A Delsarte–Yudin test of an eigenspace embedding of the point graph of a generalized hexagon of order (4, 1) with all antipodes as a ground state of 1/r on S¹⁹

N = 210 classical particles lie on the unit sphere in ℝ²⁰, and r is the chord between two. The energy E sums 1/r over all 21945 pairs, and E₀ is its minimum. The candidate is the vertices of the point graph of a generalized hexagon of order (4, 1), which is distance-regular with intersection array {8, 4, 4; 1, 1, 2}, projected on the eigenspace 1 of its adjacency matrix and normalized, together with their negatives.

Bounds are rounded outwards (lower ones down, upper ones up). Unlike other decimals, differences from a bound (also as percentages) use its printed value, and shares of the slack are rounded so that they add up.

A vertex has 8, 32, 64 others at graph distances 1, 2, 3. The eigenvalue equation for the inner products t_i at distance i reads 8t₁ = 1, 1 + 3t₁ + 4t₂ = t₁, t₁ + 3t₂ + 4t₃ = t₂, so they are 1/8, −5/16, 1/8. Their squares sum to 21/4 over all vertices, which confirms the dimension 105/(21/4) = 20. The negatives repeat each count with the opposite sign.

With t = x·y = 1 − r²/2, a pair has f(t) = 1/(2 − 2t)^(1/2). The zonal polynomials of S¹⁹ are P₁ = t, P₂ = (20t² − 1)/19, P₃ = (22t³ − 3t)/19, P₄ = (176t⁴ − 44t² + 1)/133, … Decimals are calculated from unrounded values, and then rounded.
t | partners n | f | P₂ | P₃ | P₄
−1 | 1 | 0.5 | 1 | −1 | 1
−5/16 | 32 | 0.6172134 | 61/1216 | 545/38912 | −947/77824
−1/8 | 72 | 0.666666667 | −11/304 | 85/4864 | 13/4864
1/8 | 72 | 0.755928946 | −11/304 | −85/4864 | 13/4864
5/16 | 32 | 0.852802865 | 61/1216 | −545/38912 | −947/77824
So E/N = ½ Σ n f = 74.9837023. The candidate's structure factors S_k = 1 + Σ n P_k are S₁ = 0, S₂ = 0, S₃ = 0, S₄ = 1953/1216, so it's a 3-design. Any configuration's S_k are sums of squares, and for h = Σ c_k P_k,
2E/N = 210c₀ − h(1) + Σ n (f − h) + Σ_(k≥1) c_k S_k.
A bound needs h ≤ f and c₁, c₂, … ≥ 0.

In an ideal 3-design, the 209 partners would have Σt = −1, Σt² = 19/2, Σt³ = −1. Gauss quadrature puts them at the roots of 378t² + 38t − 17, that is at −0.2682, 0.1677, with weights 82.69, 126.31. Let h touch f nearby. The divided differences of f at −1/4, −1/4, 1/5, 1/5 are
order 0: 0.632455532, 0.632455532, 0.790569415, 0.790569415
order 1: 0.252982213, 0.351364184, 0.494105884
order 2: 0.218626604, 0.317203778
order 3: 0.219060387
Newton's products expand as
t + 1/4 = 1/4 + P₁
(t + 1/4)² = 9/80 + (1/2) P₁ + (19/20) P₂
(t + 1/4)²(t − 1/5) = 1/400 + (87/880) P₁ + (57/200) P₂ + (19/22) P₃
So h = 0.720844229 + 0.383952621 P₁ + 0.270127484 P₂ + 0.189188516 P₃. The slack f − h = (t + 1/4)²(t − 1/5)² f⁽⁴⁾(ξ)/24 is nonnegative, like every derivative of f. Hence E₀/N ≥ (210c₀ − h(1))/2 ≈ (210 × 0.720844229 − 1.56411285)/2, and
74.9065 ≤ E₀/N ≤ 74.9838.

These bounds differ by 0.0773, which is 17% of the 0.464 saved over random positions. Of the slack, 53.3% comes from t = −1, 3.2% from t = −5/16, 13.3% from t = −1/8, 8.0% from t = 1/8 and 22.2% from t = 5/16. The candidate is not a ground state: numerical descent reaches a verified E/N ≤ 74.9302, which is below the candidate's E/N by 0.0535, or 69% of the gap. So 74.9065 ≤ E₀/N ≤ 74.9302.

Lower degrees give 73.7 (degree 1, contacts at −0.005) and 74.43 (degree 2, contacts at −1, 0.041).